Weighted clusters for a compass-type model on the simple cubic lattice, K = −1

Spins 1/2 with Pauli matrices σ = (X, Y, Z) sit on the infinite simple cubic lattice. Its 3D cell has three sites (A1 to A3), and A3(0,1,0) is A3 shifted by (0,1,0) cells. Each cell's nine bonds are equivalent, with K = −1: x-bonds A1–A2, A1–A3(0,1,0), A2–A3(0,1,−1); y-bonds A1–A2(−1,1,0), A1–A3(−1,1,0), A2–A3(0,0,−1); z-bonds A1–A2(−1,0,0), A1–A3, A2–A3(1,0,−1).
H = Σ K σᵞᵢσᵞⱼ counts each bond once. Here γ is the bond's own axis. Bound the ground-state energy per site, e.

Bounds are rounded outwards (lower ones down, upper ones up). Gaps and percentages come from the printed numbers.

Let k be the mean of ⟨σᵞσᵞ⟩ over the bonds. Then e = −3k. A symmetry that permutes the bonds' axes permutes X, Y and Z with them, by a rotation that includes time reversal if the permutation is odd. A site's half of its bonds splits by axis into anticommuting sums, with norms (1, 1, 1) at A1. Their squares add, so e ≥ −√(1² + 1² + 1²) ≥ −1.7321.

Any state bounds e from above. These repeat a unit along the given cell vectors, perhaps with commuting or disjoint gates on top, so that interval arithmetic can evaluate them on the infinite lattice.
optimized unit | repeated by | e ≤
three unentangled spins | (1,0,0) (0,1,0) (0,0,1) | −1 + 10⁻⁶
three spins with 9 commuting gates exp(−iθSᶻSᶻ), one a bond, in local axes | (1,0,0) (0,1,0) (0,0,1) | −1.2286
one 12-site cluster | (1,0,1) (1,−1,−1) (0,2,0) | −1.1481
one 12-site cluster joined by three 4-site gates | (1,0,1) (1,−1,−1) (0,2,0) | −1.2178

For Anderson's cluster bound, spread one cell's total coupling, −9 for k, over the matching terms in a cluster, to make an operator W. Averaged over its symmetry copies, ⟨W⟩ = 3e in the ground state, so e ≥ λ/3 for its lowest eigenvalue λ. The weights can be tuned, and other terms added with weights that cancel over equivalent places, since neither changes that average. These are six of 46 clusters tried with tuned weights, each the best trade-off of bound and simplicity in its size range, except IV, picked as a weaker contrast:
I, A1 with three of its six neighbours: A1, A2(−1,0,0), A2(−1,1,0), A2
II, a square with two of its 16 neighbours and one further site: A1, A2, A1(1,0,0), A3(0,1,0), A2(−1,0,0), A3(−1,1,0), A1(−1,0,0)
III, a square with four of its 16 neighbours and one further site: A1, A2, A1(1,0,0), A3(0,1,0), A2(−1,0,0), A3(−1,1,0), A1(−1,0,0), A3, A2(−1,1,0)
IV, A1 with its six neighbours and three further sites: A1, A2, A3, A2(−1,0,0), A3(0,1,0), A2(−1,1,0), A3(−1,1,0), A1(−1,0,0), A1(0,1,0), A1(1,−1,0)
V, a hexagon with five of its 20 neighbours: A1, A2, A1(1,0,0), A2(0,1,0), A1(0,1,0), A2(−1,1,0), A3(0,1,−1), A3(0,1,0), A1(−1,1,0), A3(−1,1,0), A3(−1,2,0)
VI, a hexagon with six of its 20 neighbours: A1, A2, A1(1,0,0), A2(0,1,0), A1(0,1,0), A2(−1,1,0), A3(0,1,−1), A3(0,1,0), A1(−1,1,0), A3(−1,1,0), A3(−1,2,0), A1(1,−1,0)

The table has certified lower bounds on e, with the number of free weights in brackets. The gap is from a row's best bound to the best trial state's energy, relative to that energy's magnitude, 1.2286.
cluster | sites | bonds | equal weights | tuned weights | added pair terms | added four-site terms | gap | seconds
I | 4 | 3 | −1.7321 | none free | −1.7321 (2) | none free | 41% | <0.1
II | 7 | 8 | −1.9212 | −1.6464 (3) | −1.6464 (21) | −1.6195 (53) | 32% | 0.5
III | 9 | 10 | −1.7458 | −1.6046 (4) | −1.4876 (42) | not run | 21% | 1
IV | 10 | 12 | −1.9428 | −1.6321 (1) | −1.4908 (10) | not run | 21% | 0.5
V | 11 | 17 | −1.6435 | −1.5712 (16) | −1.5556 (143) | not run | 27% | 21
VI | 12 | 18 | −1.6490 | −1.5592 (17) | not run | not run | 27% | 6
On III, tuned weights close 27% of the gap from −1.7458 and added pair terms 23%. The 9 sites of III beat the 10 of IV by 0.0032.

Number the sites of VI from 1 to 12. Each row's terms share its weight evenly.
for | terms | equal weight | mean in a ground state of that W | tuned weight
k | 1–2 | −0.5 | 0.451 | −0.51
k | 1–6 | −0.5 | 0.465 | −1.03
k | 1–8 | −0.5 | 0.412 | −0.39
k | 1–10 | −0.5 | 0.717 | −0.17
k | 2–3 | −0.5 | 0.324 | −0.56
k | 2–7 | −0.5 | 0.434 | −0.6
k | 2–12 | −0.5 | 0.734 | −0.47
k | 3–4 | −0.5 | 0.871 | −0.06
k | 3–8 | −0.5 | 0.676 | −0.23
k | 4–5 | −0.5 | 0.337 | −0.72
k | 4–7 | −0.5 | 0.707 | −0.42
k | 5–6 | −0.5 | 0.559 | −0.89
k | 5–8 | −0.5 | 0.530 | −0.51
k | 5–11 | −0.5 | 0.479 | −0.59
k | 6–7 | −0.5 | 0.465 | −0.8
k | 6–9 | −0.5 | 0.505 | −0.79
k | 9–10 | −0.5 | 0.479 | −0.18
k | 9–11 | −0.5 | 0.750 | −0.08
Equal weights let k be 0.324 on 2–3 but 0.871 on the equivalent 3–4. Tuning gives these two terms the weights −0.56 and −0.060, and both means become 0.520 in a mixture of the tuned W's lowest states. With these rounded weights, interval Cholesky factorization proves W ≥ −4.6774, so e ≥ −1.5592.

The best lower bound is the table's entry for III with added pair terms, whose certificate isn't printed. So −1.4876 ≤ e ≤ −1.2286, which is 0.2286 to 0.4876 below the unentangled state's −1. Diagonalizing 12 sites with periods (1,0,1) (1,0,−1) (1,−2,0) gives an uncertified −1.3389.